A sum of squares for two coupled anharmonic coordinates

A particle in two dimensions has H = −∇² + V with V = x⁴ + y⁴/4 + x²y/2 − y²/2 (ħ²/2m = 1). E₀ is its lowest energy. Enclose E₀ between a sum of squares and a Gaussian.

Bounds are rounded outwards (lower ones down, upper ones up). Gaps and percentages come from the rounded numbers as printed.

For any real vector field W, H = ΣAᵢ†Aᵢ + U with Aᵢ = ∂ᵢ + Wᵢ and U = V + div W − |W|². So E₀ ≥ min U.

W = (x/2, y/2) has div W = 1 and |W|² = x²/4 + y²/4, so
  U = x⁴ + y⁴/4 + x²y/2 − x²/4 − 3y²/4 + 1
    = (x² + y/4 − 1/8)² + (1/4)(y² − 17/10)² + (3/80)(y + 5/6)² + 283/1200
and E₀ ≥ 283/1200 > 0.23.

W = (x, y/2 + 1/4) has div W = 3/2 and |W|² = x² + y²/4 + y/4 + 1/16, so
  U = x⁴ + y⁴/4 + x²y/2 − x² − 3y²/4 − y/4 + 23/16
    = (x² + y/4 − 1/2)² + (1/4)(y² − 17/10)² + 3y²/80 + 93/200
and E₀ ≥ 93/200 > 0.46.

W = (x, x²/2 + y/2) has div W = 3/2 and |W|² = x⁴/4 + x²y/2 + x² + y²/4, so
  U = 3x⁴/4 + y⁴/4 − x² − 3y²/4 + 3/2
    = (3/4)(x² − 2/3)² + (1/4)(y² − 3/2)² + 29/48
and E₀ ≥ 29/48 > 0.60.

Upper bound. Let ψ² be Gaussian with variances (α, β) and mean (0, y₀), so that its kinetic energy is 1/(4α) + 1/(4β). Here ⟨V⟩ = 3α² + y₀⁴/4 + 3y₀²β/2 + 3β²/4 + y₀α/2 − y₀²/2 − β/2. With α = 1/3, β = 2/3 and y₀ = −1/6, E₀ ≤ (3/4 + 3/8) + (1/3 + 1873/5184 − 1/36 − 25/72) = 7489/5184 < 1.45.

So 0.60 ≤ E₀ ≤ 1.45, a gap of 50% of the zero-point energy (1.69). Numerically (uncertified) E₀ ≈ 1.373. On the same scale the lower bounds 0.23, 0.46 and 0.60 miss it by 68%, 54% and 46%, and the upper by 4.6%.